Exact dimer ground states of a spin-(1, 1, ½) chain with one dimer and a lone spin per cell

Each cell n ∈ ℤ has spins aₙ, bₙ and cₙ of lengths 1, 1 and ½ (ħ = 1), in that order. With Tₙ = aₙ + bₙ,

H = D + λV, D = Σₙ 0.5 Tₙ², V = Σₙ [cₙ·Tₙ₊₁ + aₙ₊₁·Tₙ + bₙ₊₁·Tₙ].

Singlets on these dimers have energy 0. Bracket the range −λ₋ ≤ λ ≤ λ₊ in which no state is lower.

Bounds are rounded outwards (lower ones down, upper ones up). Percentages come from the printed bounds.

If C is a spin, or a sum of spins, outside a dimer of total spin T, and has length at most ℓ, then −r T²/2 ≤ C·T ≤ ℓ T²/2, with r = 1 for ℓ = ½ and ℓ + 1 otherwise, the triplet being the worst case. H ≥ 0 as long as each dimer's term in D pays for its terms in λV.

For λ > 0, the terms of V, grouped by dimer, obey (cₙ₋₁ + aₙ₊₁ + bₙ₊₁)·Tₙ ≥ −(7/2) Tₙ²/2, so λ₊ ≥ 2/7. H is also the sum of the translates of

0.25 T₁² + 0.25 T₂² + λ[c₁·T₂ + a₂·T₁ + b₂·T₁],

which on a₁…b₂ first turns negative at |λ| = 0.4000 for total spin ½, 0.5455 for 3/2 and 1.0000 for 5/2 (and no sooner for any other), so λ₊ ≥ 0.4.

Any state with ⟨λV⟩ < 0 wins once |λ| > ⟨D⟩/|⟨V⟩|. Trial states that gained little or nothing are left out. As a product state that repeats every two cells, point a₁, b₁, c₁ up and a₂, b₂, c₂ down. Per cell this has ⟨D⟩ = 3 and ⟨V⟩ = −5, so λ₊ ≤ 3/5. The best state of a finite run, with singlets and unpolarized lone spins elsewhere, gives λ₊ ≤ 0.5858 on c₁…b₃ (total spin 0) and 0.5713 on c₁…b₄ (½). Matrix-product states of bond dimension χ give λ₊ ≤ 2.9924/5.7869 ≤ 0.5171 (χ = 4), 2.9996/5.8693 ≤ 0.5111 (χ = 8) and 2.9997/5.8807 ≤ 0.5101 (χ = 16). Sharing each term among its copies in a cluster, equally or optimally, gives these lower bounds on λ₊:

best cluster tried of each length | equal shares | optimized | short of 0.5101 by | time
a₁…b₂ | 0.3999 | 0.4 | 22% | 0.03 s
a₁…c₂ | 0.3999 | 0.3999 | 22% | 0.03 s
a₁…a₃ | 0.292 | 0.406 | 20% | 0.08 s
a₁…b₃ | 0.390 | 0.466 | 8.6% | 0.8 s
c₁…b₄ | 0.454 | 0.467 | 8.4% | 4 s

So 0.467 ≤ λ₊ ≤ 0.5101. The lower bound comes from the row c₁…b₄, and the upper from the state with χ = 16, by separate certificates that are not printed.

For λ < 0, the terms of −V, grouped by dimer, obey −(cₙ₋₁ + aₙ₊₁ + bₙ₊₁)·Tₙ ≥ −(5/2) Tₙ²/2, so λ₋ ≥ 2/5. H is also the sum of the translates of

0.25 T₁² + 0.25 T₂² + λ[c₁·T₂ + a₂·T₁ + b₂·T₁],

which on a₁…b₂ first turns negative at |λ| = 1.0000 for total spin 3/2, 0.6667 for 5/2, 0.6667 for 7/2 and 0.6000 for 9/2 (and no sooner for any other), so λ₋ ≥ 0.6.

As a product state that repeats every cell, point a₁, b₁, c₁ up. Per cell this has ⟨D⟩ = 3 and ⟨V⟩ = 5, so λ₋ ≤ 3/5. So λ₋ = 3/5 exactly.